Delsarte–Yudin bounds for 256 particles on the sphere S¹⁴ with the Coulomb repulsion 1/r

N = 256 classical particles lie on the unit sphere in ℝ¹⁵, and r is the chord between two. The energy E sums 1/r over all 32640 pairs, and E₀ is its minimum.

Bounds are rounded outwards (lower ones down, upper ones up). Gaps come from the printed bounds, and shares of the gap are rounded so that they add up.

With t = x·y = 1 − r²/2, a pair has f(t) = 1/(2 − 2t)^(1/2). The zonal polynomials of S¹⁴ are P₁ = t, P₂ = (15t² − 1)/14, P₃ = (17t³ − 3t)/14, P₄ = (323t⁴ − 102t² + 3)/224, P₅ = (399t⁵ − 190t³ + 15t)/224, P₆ = (3059t⁶ − 1995t⁴ + 285t² − 5)/1344, … By the addition theorem, each structure factor S_k = 1 + (1/128) Σ_pairs P_k(t) is a sum of squares. For h = Σ c_k P_k,
E = 32768 c₀ − 128 h(1) + Σ_pairs (f − h) + 128 Σ_(k≥1) c_k S_k,
so E₀ ≥ 32768 c₀ − 128 h(1) if h ≤ f and c₁, c₂, … ≥ 0.

Where should h touch f? The uniform moments are ⟨t^j⟩ = 0, 1/15, 0, 1/85, 0, 1/323, … If S₁ to S_m vanished, a particle's 255 partners would have Σ t^j = 256⟨t^j⟩ − 1 = −1, 241/15, −1, 171/85, −1, −67/323, … up to j = m. Rule m, the Gauss or Radau quadrature for these sums, puts w partners at each root t of a polynomial. As f's derivatives are nonnegative, its Hermite interpolant there is an h ≤ f. Each has c_k ≥ 0, and proves E₀ ≥ 128 Σ w f. The last column is the rule's own 1 + Σ w P_(m+1)(t), which no real configuration can make negative. All entries are calculated from the unrounded t and w.
m | polynomial | t (w) | f(t) | lower bound | S_(m+1)
1 | 255t + 1 | −0.004 (255) | 0.7057 | 23034 | −17
2 | (t + 1)(1905t − 113) | −1 (15.22), 0.059 (239.78) | 0.5000, 0.7291 | 23350 | −17
3 | 1800t² + 105t − 113 | −0.281 (114.74), 0.223 (140.26) | 0.6247, 0.8022 | 23576.7 | −1.4
4 | (t + 1)(1921t² − 16t − 113) | −1 (1.13), −0.238 (128.84), 0.247 (125.03) | 0.5000, 0.6354, 0.8147 | 23589.81 | −0.21
5 | 2057t³ + 1785t² − 153t − 105 | −0.887 (1.89), −0.231 (130.15), 0.250 (122.96) | 0.5148, 0.6374, 0.8163 | 23590.67 | 2.7
At m = 6, the rule has a root outside (−1, 1). Rule 5 has S₇ = 0.57, S₈ = 0.98, S₉ = 0.70, S₁₀ = 1.3, S₁₁ = 0.90, and nothing negative up to k = 20, so by duality those degrees add nothing.

For an explicit h of degree 5, round the nodes to −0.9, −0.9, −0.2, −0.2, 0.2, 0.2 (doubled where h is tangent). Calculated unrounded and shown to 6 decimals, f's divided differences are
order 0: 0.512989, 0.512989, 0.645497, 0.645497, 0.790569, 0.790569
order 1: 0.134997, 0.189297, 0.268957, 0.36268, 0.494106
order 2: 0.077572, 0.1138, 0.234308, 0.328564
order 3: 0.051755, 0.109553, 0.235638
order 4: 0.052544, 0.114623
order 5: 0.056436
h = 0.512989 + 0.134997(t + 0.9) + 0.077572(t + 0.9)² + 0.051755(t + 0.9)²(t + 0.2) + 0.052544(t + 0.9)²(t + 0.2)² + 0.056436(t + 0.9)²(t + 0.2)²(t − 0.2)
= 0.707041 + 0.353345t + 0.268203t² + 0.231123t³ + 0.165415t⁴ + 0.056436t⁵
= 0.726867 + 0.396753 P₁ + 0.299076 P₂ + 0.212468 P₃ + 0.114715 P₄ + 0.031683 P₅.
Here f − h = (t + 0.9)²(t + 0.2)²(t − 0.2)² f⁽⁶⁾(ξ)/720 ≥ 0, h(1) = 1.781562 and E₀ ≥ 23589.9.

The best of 27 numerical descents has, numerically, 256 inequivalent sites, with t from −0.998 to 0.440. Its verified energy gives 23590.67 ≤ E₀ ≤ 23597.25. Random positions average 23754.9, so the correlation energy (the amount that the upper bound saves) is 157.7. Relative to the correlation energy, the gap is 357% at degree 1, 157% at 2, 13% at 3, 4.7% at 4 and 4.2% at 5.

Of the remaining gap of 6.58, Σ (f − h) supplies 38.1% (all shares are uncertified, and from unrounded values). Here the trial's pairs are assigned to the relaxed optimum's nearest shell in t:
r | partners, relaxed | partners, trial | share of gap
1.225 | 123 | 125.99 | 28.1%
1.569 | 130 | 127.93 | 9.6%
1.943 | 1.89 | 1.08 | 0.4%
The S_k supply 61.9%. Forbidding P_k at degree 5 adds the last column to the relative gap. A 0 means zero within the solvers' tolerance.
k | c_k | relaxed S_k | trial S_k | share of gap | loss
1 | 0.398 | 0 | 2.6×10⁻⁹ | under 0.1% | 2500%
2 | 0.303 | 0 | 0.00018 | 0.1% | 353%
3 | 0.220 | 0 | 0.0025 | 1.1% | 119%
4 | 0.121 | 0 | 0.16 | 37.3% | 8.8%
5 | 0.0343 | 0 | 0.35 | 23.4% | 0.54%

No slack term can exceed the gap, so a ground state has every r ≥ 0.11 (by interval bounds on the last f − h; the trial's least is 1.058) and S₁ ≤ 6.58/(128c₁) ≤ 0.13, or |Σx| ≤ 5.8.